H beside a point charge of −2 at a separation of 6: a moment bootstrap for the energy, and which identities to add

An electron moves around two fixed point charges on the z axis: A, of charge 1, at z = −3, and B, of charge −2, at z = 3. Its distances are a from A and b from B. E is the ground-state energy. In atomic units, without the constant Coulomb energy between A and B,
  H = −∇²/2 + V, with V = 2/b − 1/a.
A large variational calculation gives E ≈ −0.173286 (computed), and the continuum starts at 0. The task is to prove a lower bound without a basis set.

The configurations are |a − b| ≤ 6 ≤ a + b. Let c = (a² + b² − 36)/(2ab), the cosine of the angle between the directions to A and B. The lowest state is unique and has no nodes, so it is a function of a and b. With Δ = ∇²,
  |∇a|² = 1, |∇b|² = 1, ∇a·∇b = c, Δa = 2/a, Δb = 2/b.

Let ψ be the lowest state, ⟨X⟩ the mean of X with weight |ψ|², and g = ∇ ln ψ. For any function f, ⟨f(H − E)⟩ = 0, which after integrating by parts reads
  ⟨f|g|²/2 + f(V − E) − Δf/4⟩ = 0.
For any vector field Y, integrating by parts gives
  ⟨Y·g + div Y/2⟩ = 0,
where div(h∇v) = ∇h·∇v + hΔv. Here Y and ∇f must stay bounded near the charges, have no jumps, and grow at most like a power, so that no boundary term is left. The bootstrap keeps a few of these identities, forgets that they come from a wave function, and allows any probability distribution of the configuration and of g that satisfies them. The bound is the lowest energy of any allowed distribution. An identity that this distribution already satisfies can't improve it alone. One that it violates may not either, if other distributions tie with it. To prove a bound, add the identities with multipliers, so that f and Y become sums. Completing the square in g gives
  ⟨f(V − E) − Δf/4 + div Y/2 − |Y|²/(2f)⟩ ≤ 0, provided that f ≥ 0.
So if the function in these brackets is nowhere negative with E₀ in place of E, then (E − E₀)⟨f⟩ ≥ 0, and E ≥ E₀. “Proved” means that this was verified rigorously for all configurations by Bernstein subdivision. Proved bounds are rounded down, and the gaps and their percentages come from the bounds and E as printed. Limits are for ε → 0⁺, and a vanishing probability can still add to a mean that is large there. The distributions are rounded, so they meet even the kept identities only to within about 3% of their terms.

Each round scans a list of 30 simple identities for single additions, taking each f with its matching Y. It also looks for groups, by adding all the identities up to some degree and, if they gain, dropping the least useful in turn. It sets aside additions that gain too little, are numerically doubtful, or would bring more than 6 new identities or 17 in all. Of the rest it keeps the one with the largest estimate of ln(old gap/new gap)/(n + 1), even if another has a better bound. Here n is the number of identities added, and the gap is to the computed E. Any other additions shown are picked afterwards, and only if their bounds are worse and don't nearly tie. The tests on the distributions also come afterwards, and play no part in the choice.

Start with (1), (2) and (3):
  (1) f = 1: ⟨|g|²⟩/2 + 2⟨1/b⟩ − ⟨1/a⟩ − E = 0.
  (2) Y = ∇a: ⟨∇a·g⟩ + ⟨1/a⟩ = 0.
  (3) Y = ∇b: ⟨∇b·g⟩ + ⟨1/b⟩ = 0.
With f = 1 and Y = 1.01∇a − 0.17∇b, E ≥ −0.353 is proved, which leaves a gap of 0.18 to the computed E.

Round 1. Some of the candidate identities:
  (4) f = a³: ⟨a³|g|²⟩/2 − 3⟨a⟩ + 2⟨a³/b⟩ − ⟨a²⟩ − E⟨a³⟩ = 0.
  (5) Y = a³∇a: ⟨a³∇a·g⟩ + 5⟨a²⟩/2 = 0.
  (6) Y = a³∇b: ⟨a³∇b·g⟩ + ⟨a³/b⟩ + 3⟨a²c⟩/2 = 0.
  (7) f = b: ⟨b|g|²⟩/2 − ⟨1/b⟩/2 + 2 − ⟨b/a⟩ − E⟨b⟩ = 0.
Adding identities to those kept so far would give (computed):
  (4), (5) and (6): E ≥ −0.199
  (7): E ≥ −0.179
Keep (7). With f = 1 + 0.07b and Y = 1.43∇a − 0.075∇b, E ≥ −0.1794 is proved, which leaves a gap of 0.0061.
The allowed distribution with the lowest energy is about this one (computed), which no wave function has:
  probability 0.63 at a = 1.26, b = 7.26 (on the axis, on the side of A), with g = −0.948∇a + 0.05∇b
  probability 0.37 at a = 0.785, b = 5.215 (between A and B, on the side of A), with g = −1.05∇a + 0.055∇b

Round 2. Some of the candidate identities, tested on this distribution with E = −0.1794:
  (8) f = a: ⟨a|g|²⟩/2 − ⟨1/a⟩/2 − 1 + 2⟨a/b⟩ − E⟨a⟩ = 0.
    Here the left side is 0.50 − 0.49 − 1.00 + 0.33 + 0.19 ≈ −0.47.
  (9) Y = a∇b: ⟨a∇b·g⟩ + ⟨a/b⟩ + ⟨c⟩/2 = 0.
    Here the left side is −0.392 + 0.165 + 0.130 ≈ −0.097.
  (10) f = ab: ⟨ab|g|²⟩/2 − ⟨a/b⟩/2 − ⟨b/a⟩/2 + 2⟨a⟩ − ⟨b⟩ − ⟨c⟩/2 − E⟨ab⟩ = 0.
    Here the left side is 3.25 − 0.08 − 3.04 + 2.17 − 6.50 − 0.13 + 1.31 ≈ −3.02.
  (11) Y = ab∇a: ⟨ab∇a·g⟩ + 3⟨b⟩/2 + ⟨ac⟩/2 = 0.
    Here the left side is −6.85 + 9.76 + 0.25 ≈ 3.16.
  (12) Y = ab∇b: ⟨ab∇b·g⟩ + 3⟨a⟩/2 + ⟨bc⟩/2 = 0.
    Here the left side is −3.50 + 1.63 + 1.32 ≈ −0.55.
  (13) Y = b∇b: ⟨b∇b·g⟩ + 3/2 = 0.
    Here the left side is −1.98 + 1.50 ≈ −0.48.
Adding identities to those kept so far would give (computed):
  (8) and (9): E ≥ −0.1761
  (10), (11) and (12): E ≥ −0.1766
  (13): E ≥ −0.1783
Keep (8) and (9). Leaving one of them out would give, for example (computed):
  (8) alone: E ≥ −0.1773
  (9) alone: E ≥ −0.1777
With f = 1 − 0.0063a + 0.055b and Y = 1.327∇a + (−0.0632 − 0.015a)∇b, E ≥ −0.1762 is proved, which leaves a gap of 0.0029.
The allowed distribution with the lowest energy is left out, because once rounded it would make an addition that gains look useless.

Round 3. Some of the candidate identities:
  (14) Y = a∇a: ⟨a∇a·g⟩ + 3/2 = 0.
  (15) f = b²: ⟨b²|g|²⟩/2 − 3/2 − ⟨b²/a⟩ + 2⟨b⟩ − E⟨b²⟩ = 0.
  (16) f = a²: ⟨a²|g|²⟩/2 − 3/2 + 2⟨a²/b⟩ − ⟨a⟩ − E⟨a²⟩ = 0.
  (17) Y = b∇a: ⟨b∇a·g⟩ + ⟨b/a⟩ + ⟨c⟩/2 = 0.
  (18) Y = a²∇a: ⟨a²∇a·g⟩ + 2⟨a⟩ = 0.
  (19) Y = a²∇b: ⟨a²∇b·g⟩ + ⟨a²/b⟩ + ⟨ac⟩ = 0.
Adding identities to those kept so far would give (computed):
  (17): E ≥ −0.17572
  (16), (18) and (19): E ≥ −0.17603
  (14): E ≥ −0.17604
  (10), (14), (15) and (16): E ≥ −0.17467
Keep (10), (14), (15) and (16). Leaving one of them out would give, for example (computed):
  (10), (14) and (15) alone: E ≥ −0.17516
  (14), (15) and (16) alone: E ≥ −0.17601
With f = 1 + 0.0516a + 0.108b − 0.0024a² + 0.008ab − 0.0056b² and Y = (1.4964 + 0.1a)∇a + (−0.067 − 0.035a)∇b, E ≥ −0.17472 is proved, which leaves a gap of 0.0014.

Round 4. Some of the candidate identities:
  (20) f = a²b: ⟨a²b|g|²⟩/2 − ⟨a²/b⟩/2 − 3⟨b⟩/2 + 2⟨a²⟩ − ⟨ab⟩ − ⟨ac⟩ − E⟨a²b⟩ = 0.
  (21) Y = a²b∇a: ⟨a²b∇a·g⟩ + 2⟨ab⟩ + ⟨a²c⟩/2 = 0.
  (22) Y = a²b∇b: ⟨a²b∇b·g⟩ + 3⟨a²⟩/2 + ⟨abc⟩ = 0.
Adding identities to those kept so far would give (computed):
  (20), (21) and (22): E ≥ −0.17363
  (13): no gain (meaning under about 1% of what is left to gain)
  (17): E ≥ −0.17458
  (12): no gain
Keep (20), (21) and (22). Leaving one of them out would give, for example (computed):
  (20) and (21) alone: E ≥ −0.17365
With f = 1 + 0.0056a + 0.1302b − 0.0047a² − 0.0002ab − 0.0069b² + 0.0004a²b and Y = (1.53516 + 0.003a + 0.00004a²b)∇a + (−0.0646 − 0.034a − 0.00014a²b)∇b, E ≥ −0.17364 is proved, which leaves a gap of 0.00035.
The allowed distribution with the lowest energy is left out, because once rounded it would make an addition that gains look useless.

Round 5. Some of the candidate identities:
  (23) Y = b³∇a: ⟨b³∇a·g⟩ + ⟨b³/a⟩ + 3⟨b²c⟩/2 = 0.
Adding identities to those kept so far would give (computed):
  (13): E ≥ −0.17357
  (11): E ≥ −0.17361
  (23): E ≥ −0.17343
  (12): E ≥ −0.17360
Keep (23). With f = 1 + 0.00541a + 0.11748b − 0.007a² + 0.0004ab − 0.00913b² + 0.00099a²b and Y = (1.415787 + 0.0053a + 0.0004a²b − 0.000165b³)∇a + (−0.05944 − 0.049a + 0.00016a²b)∇b, E ≥ −0.17344 is proved, which leaves a gap of 0.00015.
The allowed distribution with the lowest energy is left out, because once rounded it would make an addition that gains look useless.

Round 6. Some of the candidate identities:
  (24) Y = b²∇b: ⟨b²∇b·g⟩ + 2⟨b⟩ = 0.
  (25) f = b³: ⟨b³|g|²⟩/2 − 3⟨b⟩ − ⟨b³/a⟩ + 2⟨b²⟩ − E⟨b³⟩ = 0.
Adding identities to those kept so far would give (computed):
  (24): no gain
  (13), (24) and (25): E ≥ −0.173367
  (17): no gain
Keep (13), (24) and (25). Leaving one of them out would give, for example (computed):
  (13) and (25) alone: E ≥ −0.173417
With f = 1 + 0.0016a + 0.160962b − 0.00656a² − 0.0004ab − 0.01325b² + 0.001264a²b + 0.00007b³ and Y = (1.559705 + 0.0007a²b − 0.00026b³)∇a + (−0.045658 − 0.0439a − 0.007b + 0.0004b² + 0.0001a²b)∇b, E ≥ −0.17337 is proved, which leaves a gap of 0.000084.

With 17 identities, the gap is 0.047% of the first one, and 0.048% of the binding energy.